H₄³⁺ as a puckered square: a lower bound from the local energy of a combination of Slater functions

An electron moves around these fixed nuclei, with positions (x, y, z) in bohr:
  1: charge 1 at (0.52, 0, 0.17)
  2: charge 1 at (0, 0.52, −0.17)
  3: charge 1 at (0, −0.52, −0.17)
  4: charge 1 at (−0.52, 0, 0.17)
E is the ground-state energy. In atomic units, without the constant repulsion between the nuclei, H = −∇²/2 + V, where V is the sum over the nuclei of −(charge)/(distance from the nucleus). Write Δ for ∇².
A variational calculation with many Gaussians gives E ≈ −3.9348 (computed). The task is to prove a lower bound without a basis set.

Terms that are alike share a coefficient, and are written as sums:
  Σ is over all the nuclei
  Σ_K is over the pairs (1, 2), (1, 3), (2, 4) and (3, 4), 0.81 apart
  Σ_L is over the pairs (1, 4) and (2, 3), 1.0 apart
  Σ_T is over the triples (1, 2, 3), (2, 1, 4), (3, 1, 4) and (4, 2, 3)
Inside a sum, a, b and d are the electron's distances from the first, second and third nucleus. So |∇a| = 1 and Δa = 2/a, and c = ∇a·∇b is the cosine of the angle between the directions to the two nuclei. Also r² = x² + y² + z².

For a positive function P, which may have cusps but no kink across a surface, the local energy of φ = P is
  W = Hφ/φ = V − ΔP/(2P).
For any state ψ, integration by parts gives ⟨ψ|H − W|ψ⟩ = ∫|∇ψ − ψ∇φ/φ|²/2 ≥ 0, so E ≥ inf W (Barta's inequality). If P is a linear combination of fixed functions, W ≥ a given bound is one linear constraint on the coefficients for each point, so the best bound comes from linear programs, and needs no integrals. Only a few constraints are active. Adding a multiple of f to P changes W at the rate ((V − W)f − Δf/2)/P. The sum of these rates, weighted by the active constraints' Lagrange multipliers, is the rate at which the best bound starts to change, so it gives the coefficient's sign. The exception is an f that outgrows P far away, as a negative coefficient would then make P negative. Limits are for ε → 0⁺. Where W diverges, the constraint is that its leading coefficient is not negative, and the rates are those of that coefficient. The rates use the printed coefficients. Multipliers and optimized values are only computed. The multipliers add up to 1, apart from those where W diverges, and negligible ones are left out. “Proved” means that P > 0 and W ≥ the bound were verified for all configurations by interval arithmetic on boxes, with 1/r as a coordinate far away, and with each pole bounded through its coefficient. Proved bounds are rounded down, and the gaps and their percentages come from the bounds and E as printed.

Far away, W tends to −k²/2 if P falls off as exp(−kr), so the bound can only approach E if k ≤ √(−2E) ≈ 2.81. Start with equal orbitals on all the nuclei, P = Σ(exp(−2.6a)). At a nucleus, W has a pole with coefficient 2.6/P minus the charge. For one nucleus of each kind:
  nucleus 1: P ≈ 1.310, coefficient 0.985
No pole is negative, and E ≥ −6 is proved, which leaves a gap of 2.1 to the computed E. W is lowest at (0, 0, 0), 0.55 from nuclei 1, 2, 3 and 4, which is constraint (1).

Each new term comes from a scan of simple ones, with exponents and constants sized from the variational calculation. Every candidate in turn is added, with all the coefficients roughly optimized, and is set aside if that fails or makes them very large. One of the rest is picked by how close its bound comes to the computed E, with a penalty for a long formula. The other candidates shown are sampled afterwards, favouring those that gain, but leaving out any that beat it or nearly tie. Pairs of the candidates shown are tried too, though some may be skipped. A pair is kept only if it looks clearly better than those tried that include the term picked and have no tiny coefficient. The search also tries dropping a term that it added earlier. These tries are reported only when they are adopted.

Round 1. About 50 candidates are tried for a term βf, including these:
  f = Σ_L(b exp(−2.6a) + a exp(−2.6b)), Δf = Σ_L((2/b − 5.2b/a + 6.76b − 5.2c) exp(−2.6a) + (2/a − 5.2a/b + 6.76a − 5.2c) exp(−2.6b)). It outgrows P far away, so β ≥ 0.
  f = Σ_K((a + b) exp(−1.3a − 1.3b)), Δf = Σ_K((2/a − 2.6(a + b)/a + 2/b − 2.6(a + b)/b − 5.2(1 + c) + 3.38(1 + c)(a + b)) exp(−1.3a − 1.3b)). It outgrows P far away, so β ≥ 0.
  f = Σ_L((a² − b²) exp(−4a) + (b² − a²) exp(−4b)), Δf = Σ_L((−24a + 8b²/a + 16a² − 16b² + 16bc) exp(−4a) + (8a²/b − 24b − 16a² + 16ac + 16b²) exp(−4b)).
  f = Σ_T(exp(−0.87a − 0.87b − 0.87d)).
  f = Σ_L((a − b)² exp(−1.3a − 1.3b)), Δf = Σ_L((4(a − b)/a − 2.6(a − b)²/a − 4(a − b)/b − 2.6(a − b)²/b + 4(1 − c) + 3.38(1 + c)(a − b)²) exp(−1.3a − 1.3b)).
With all the coefficients optimized again:
  f | rate at (1) | best β | bound
  Σ_L(b exp(−2.6a) + a exp(−2.6b)) | −3.9 | no gain (meaning under about 1% of what is left to gain)
  Σ_K((a + b) exp(−1.3a − 1.3b)) | 0.72 | 0.94 | −5.62
  Σ_L((a² − b²) exp(−4a) + (b² − a²) exp(−4b)) | 3.7 | 0.32 | −4.77
  Σ_T(exp(−0.87a − 0.87b − 0.87d)) | 3.0 | 4.2 | −4.15
  Σ_L((a − b)² exp(−1.3a − 1.3b)) | −1.8 | −1.3 | −4.54
Keep Σ_T(exp(−0.87a − 0.87b − 0.87d)), so that P = Σ(exp(−2.6a)) + β Σ_T(exp(−0.87a − 0.87b − 0.87d)).
With β = 4, E ≥ −4.16 is proved, which leaves a gap of 0.23.
At the optimum, the active constraint is:
  (1) (0.6, 0.8, −0.1), 0.67 from nucleus 2: multiplier 1

Round 2. About 50 candidates are tried for a term γf, including these:
  f = r² exp(−2.6√(0.5 + r²)), Δf = (6 + 6.76r⁴/(0.5 + r²) + 2.6r⁴/((0.5 + r²)√(0.5 + r²)) − 18.2r²/√(0.5 + r²)) exp(−2.6√(0.5 + r²)). It outgrows P far away, so γ ≥ 0.
  f = Σ_L(ab exp(−2a − 2b)), Δf = Σ_L((2a/b + 2b/a − 8a − 8b + 2c + 8ab − 4ac − 4bc + 8abc) exp(−2a − 2b)).
  f = Σ(a³ exp(−2.6a)), Δf = Σ((12a − 20.8a² + 6.76a³) exp(−2.6a)). It outgrows P far away, so γ ≥ 0.
  f = Σ_K(ab exp(−2a − 2b)), Δf = Σ_K((2a/b + 2b/a − 8a − 8b + 2c + 8ab − 4ac − 4bc + 8abc) exp(−2a − 2b)).
  f = Σ_K(exp(−2.6b)/(0.5 + a) + exp(−2.6a)/(0.5 + b)), Δf = Σ_K((−5.2/(a(0.5 + b)) + 6.76/(0.5 + b) − 2/(b(0.5 + b)²) + 5.2c/(0.5 + b)² + 2/(0.5 + b)³) exp(−2.6a) + (−5.2/(b(0.5 + a)) + 6.76/(0.5 + a) − 2/(a(0.5 + a)²) + 5.2c/(0.5 + a)² + 2/(0.5 + a)³) exp(−2.6b)).
  f = z² exp(−2.6√(2 + r²))/(2 + r²), Δf = (2/(2 + r²) − 18.2z²/((2 + r²)√(2 + r²)) − 14z²/(2 + r²)² + 6.76r²z²/(2 + r²)² + 13r²z²/((2 + r²)²√(2 + r²)) + 8r²z²/(2 + r²)³) exp(−2.6√(2 + r²)).
  f = Σ(exp(−4a)), Δf = Σ((16 − 8/a) exp(−4a)).
With all the coefficients optimized again:
  f | rate at (1) | best γ | bound
  r² exp(−2.6√(0.5 + r²)) | 0.049 | 2.2 | −4.117
  Σ_L(ab exp(−2a − 2b)) | 0.028 | 4.3 | −4.013
  Σ(a³ exp(−2.6a)) | 0.094 | no gain
  Σ_K(ab exp(−2a − 2b)) | 0.083 | 1.8 | −4.009
  Σ_K(exp(−2.6b)/(0.5 + a) + exp(−2.6a)/(0.5 + b)) | −0.29 | −0.25 | −4.085
  z² exp(−2.6√(2 + r²))/(2 + r²) | −0.0027 | −4.2 | −4.138
  Σ(exp(−4a)) | −0.21 | −0.29 | −4.068
Keep Σ_K(ab exp(−2a − 2b)), so that P = Σ(exp(−2.6a)) + β Σ_T(exp(−0.87a − 0.87b − 0.87d)) + γ Σ_K(ab exp(−2a − 2b)).
With γ = 1.8 and β = 2.6, E ≥ −4.011 is proved, which leaves a gap of 0.076.
At the optimum, the active constraints are:
  (1) (0, 0, −1.6), 1.5 from nuclei 2 and 3: multiplier 0.41
  (2) (0.5, 0.5, 0), 0.53 from nuclei 1 and 2: multiplier 0.32
  (3) (0.6, 0, −0.1), 0.28 from nucleus 1: multiplier 0.27

Round 3. So far k = 2.6. Try other values in P = Σ(exp(−ka)) + β Σ_T(exp(−ka/3 − kb/3 − kd/3)) + γ Σ_K(ab exp(−2a − 2b)), with k/3 rounded up to two digits, optimizing the coefficients for each:
  k = 2: set aside (meaning that the optimization failed, or made a coefficient far larger)
  k = 2.2: −4.149
  k = 2.4: −4.064
  k = 2.6: −4.009
  k = 2.8: −4.362
So k stays at 2.6.

Round 4. About 50 candidates are tried for a term δf, including these:
  f = Σ_L(exp(−1.3a − 1.3b)/(a + b)), Δf = Σ_L((−2.6/(a(a + b)) − 2.6/(b(a + b)) + 3.38(1 + c)/(a + b) − 2/(a(a + b)²) − 2/(b(a + b)²) + 5.2(1 + c)/(a + b)² + 4(1 + c)/(a + b)³) exp(−1.3a − 1.3b)).
  f = Σ_K((a + b)² exp(−1.3a − 1.3b)), Δf = Σ_K((4(a + b)/a − 2.6(a + b)²/a + 4(a + b)/b − 2.6(a + b)²/b + 4(1 + c) − 10.4(1 + c)(a + b) + 3.38(1 + c)(a + b)²) exp(−1.3a − 1.3b)). It outgrows P far away, so δ ≥ 0.
  f = Σ_L((a − b)² exp(−1.3a − 1.3b)).
  f = Σ_K(exp(−1.3a − 1.3b)), Δf = Σ_K((−2.6/a − 2.6/b + 3.38(1 + c)) exp(−1.3a − 1.3b)).
  f = r² exp(−2.6√(0.5 + r²)). It outgrows P far away, so δ ≥ 0.
  f = Σ_K(ab exp(−1.3a − 1.3b)), Δf = Σ_K((2a/b + 2b/a − 2.6a(2 + c) − 2.6b(2 + c) + 2c + 3.38ab(1 + c)) exp(−1.3a − 1.3b)). It outgrows P far away, so δ ≥ 0.
With all the coefficients optimized again:
  f | rates at (1), (2), (3) | weighted sum | best δ | bound
  Σ_L(exp(−1.3a − 1.3b)/(a + b)) | −0.049, −0.13, −0.13 | −0.097 | −0.31 | −3.990
  Σ_K((a + b)² exp(−1.3a − 1.3b)) | 5.0, −0.42, −1.3 | 1.6 | no gain
  Σ_L((a − b)² exp(−1.3a − 1.3b)) | −0.055, −0.0011, 0.16 | 0.020 | no gain
  Σ_K(exp(−1.3a − 1.3b)) | −0.010, 0.095, 0.087 | 0.050 | 0.076 | −4.008
  r² exp(−2.6√(0.5 + r²)) | 0.28, −0.014, −0.044 | 0.098 | 0.013 | −4.009
  Σ_K(ab exp(−1.3a − 1.3b)) | 1.3, −0.039, −0.37 | 0.42 | no gain
Keep Σ_L(exp(−1.3a − 1.3b)/(a + b)), so that P = Σ(exp(−2.6a)) + β Σ_T(exp(−0.87a − 0.87b − 0.87d)) + γ Σ_K(ab exp(−2a − 2b)) + δ Σ_L(exp(−1.3a − 1.3b)/(a + b)).
With δ = −0.3, γ = 1.53 and β = 3, E ≥ −3.992 is proved, which leaves a gap of 0.057.
At the optimum, the active constraints are:
  (1) (0, 0, 1.4), 1.3 from nuclei 1 and 4: multiplier 0.49
  (2) (0, 0.37, −0.37), 0.25 from nucleus 2: multiplier 0.27
  (3) (0.6, 0.6, 0), 0.63 from nuclei 1 and 2: multiplier 0.24

Round 5. About 40 candidates are tried for a term ηf, including these:
  f = Σ_K(exp(−1.3a − 1.3b)/(a + b)), Δf = Σ_K((−2.6/(a(a + b)) − 2.6/(b(a + b)) + 3.38(1 + c)/(a + b) − 2/(a(a + b)²) − 2/(b(a + b)²) + 5.2(1 + c)/(a + b)² + 4(1 + c)/(a + b)³) exp(−1.3a − 1.3b)).
  f = exp(−2.6√(2 + r²)), Δf = (6.76r²/(2 + r²) + 2.6r²/((2 + r²)√(2 + r²)) − 7.8/√(2 + r²)) exp(−2.6√(2 + r²)).
  f = Σ_L(b exp(−2.6a) + a exp(−2.6b)). It outgrows P far away, so η ≥ 0.
  f = Σ_L((a − b) exp(−2.6a) + (b − a) exp(−2.6b)), Δf = Σ_L((2/a − 2/b − 10.4 + 5.2b/a + 6.76a − 6.76b + 5.2c) exp(−2.6a) + (−2/a + 2/b − 10.4 + 5.2a/b − 6.76a + 6.76b + 5.2c) exp(−2.6b)).
With all the coefficients optimized again:
  f | rates at (1), (2), (3) | weighted sum | best η | bound
  Σ_K(exp(−1.3a − 1.3b)/(a + b)) | −0.13, −0.089, −0.20 | −0.14 | −0.027 | −3.988
  exp(−2.6√(2 + r²)) | 0.019, −0.0099, 0.0044 | 0.0077 | 0.38 | −3.989
  Σ_L(b exp(−2.6a) + a exp(−2.6b)) | 0.19, −0.31, 0.13 | 0.041 | no gain
  Σ_L((a − b) exp(−2.6a) + (b − a) exp(−2.6b)) | 0.17, 0.00082, 0.082 | 0.10 | 0.17 | −3.978
Keep Σ_L((a − b) exp(−2.6a) + (b − a) exp(−2.6b)), so that P = Σ(exp(−2.6a)) + β Σ_T(exp(−0.87a − 0.87b − 0.87d)) + γ Σ_K(ab exp(−2a − 2b)) + δ Σ_L(exp(−1.3a − 1.3b)/(a + b)) + η Σ_L((a − b) exp(−2.6a) + (b − a) exp(−2.6b)).
With η = 0.17, δ = −0.4, γ = 1.01 and β = 1.84, E ≥ −3.979 is proved, which leaves a gap of 0.044.

In all, P = Σ(exp(−2.6a)) + 1.84 Σ_T(exp(−0.87a − 0.87b − 0.87d)) + 1.01 Σ_K(ab exp(−2a − 2b)) − 0.4 Σ_L(exp(−1.3a − 1.3b)/(a + b)) + 0.17 Σ_L((a − b) exp(−2.6a) + (b − a) exp(−2.6b))
gives E ≥ −3.979. The gap is 1.1% of the binding energy, −E.